Planar squeezing of a spin 4: bounds from sums of squares

How closely can a spin have both S_x = 4 and S_y = 0? The mean of (S_x − 4)² + S_y² is that of H + 16. On the 9 states of S = 4, with [S_x, S_y] = iS_z,
H = S_x² + S_y² − 8 S_x.
Bound the lowest eigenvalue E.

Bounds are rounded outwards (lower ones down, upper ones up). Gaps and percentages come from the printed numbers, unless stated otherwise.

A coherent state along the unit vector n has ⟨S_x²⟩ = 14 n_x² + 2, so ⟨H⟩ = 14 n_x² + 14 n_y² − 32 n_x + 4. At n = (1, 0, 0), E ≤ −14.000. At the unrounded minimum the curvatures of ⟨H⟩/S are 1.000 and 8.000, so harmonic fluctuations would lower its −14.0000 by (√8.000 − √1.000)²/4, to −14.8358 (uncertified). With m the projection on the unrounded best n, the states m = 3 and 2 lie 4.50 and 10.0 above m = 4, and |⟨4|H|2⟩| ≈ 2.65. Mixing m ≥ 2 gives E ≤ −14.6568 and m ≥ 0 gives E ≤ −14.7140.

Berezin–Lieb. H is an integral over coherent-state projectors, which resolve the identity, of a function found by S_x → 5 n_x and S_x² → 5·5.5 n_x² − 2.5. So E is at least that function's minimum on the sphere. The function is 27.5 n_x² + 27.5 n_y² − 40 n_x − 5. Completing squares, E ≥ −5 − 20²/27.5 ≥ −19.546.

Real squares. No multiple of the Casimir S_x² + S_y² + S_z² = 20 is needed. Completing each square, E ≥ 0 − 4² ≥ −16.000. Equality would need the sharp values S_x = 4 and S_y = 0, against ΔS_y ΔS_z ≥ |⟨S_x⟩|/2 = 2.

Complex squares are positive too, and bring in the commutators:
A = 1.077 S_x − 3.8565, A†A = 1.159929 S_x² − 8.306901 S_x + 14.87259225,
B = 0.077 S_z − 0.287 iS_y, B†B = 0.082369 S_y² + 0.005929 S_z² − 0.022099 S_x.
With 0.077 times the Casimir,
H + 1.54 = 1.077 S_x² + 1.077 S_y² + 0.077 S_z² − 8 S_x = A†A/1.077 + B†B/0.077 + r S_y² − 3.8565²/1.077,
where r = 1.077 − 0.287²/0.077 ≈ 0.0073 > 0. So E ≥ −1.54 − 3.8565²/1.077 ≥ −15.350.

Diagonalization gives E ≤ −14.715371, which is about 0.715 below the best coherent state's −14.0000. Gaps are shares of that 0.715. The ground state's unrounded moments give ⟨A†A/1.077⟩ ≈ 0.40, ⟨B†B/0.077⟩ ≈ 0.23 and ⟨r S_y²⟩ ≈ 0.0071. The harmonic estimate is too low by 17%. The best sums of squares of polynomials of degree d in the spin give these bounds, beside the (uncertified) moments of their dual solutions. Each row has its own certificate, which isn't printed, so d = 1 can beat the rounded squares above.
d | operators | E ≥ | gap | ⟨S_x²⟩ | ⟨S_y²⟩ | ⟨S_z²⟩ | ⟨S_x⟩ | time
1 | 4 | −15.345791 | 88% | 12.82 | 0.48 | 6.70 | 3.58 | 30 ms
2 | 9 | −14.715468 | 0.014% | 15.14 | 0.97 | 3.89 | 3.85 | 70 ms
3 | 16 | −14.715372 | 0.00014% | 15.14 | 0.97 | 3.89 | 3.85 | 0.2 s
exact | – | −14.715372 | – | 15.14 | 0.97 | 3.89 | 3.85 | –

For other spins, with the linear terms multiplied by S/4, the energy, that scale and each method's gap are below. The row S = 4 uses the figures above, and the others unrounded ones.
S | E ≤ | scale | Berezin–Lieb | real squares | d = 1 | d = 2
2 | −3.243 | 0.244 | 1306% | 310% | 170% | ≤0.01%
4 | −14.715 | 0.715 | 676% | 180% | 88% | 0.014%
8 | −61.845 | 1.85 | 422% | 117% | 52% | 0.037%
16 | −252.425 | 4.43 | 300% | 81% | 33% | 0.055%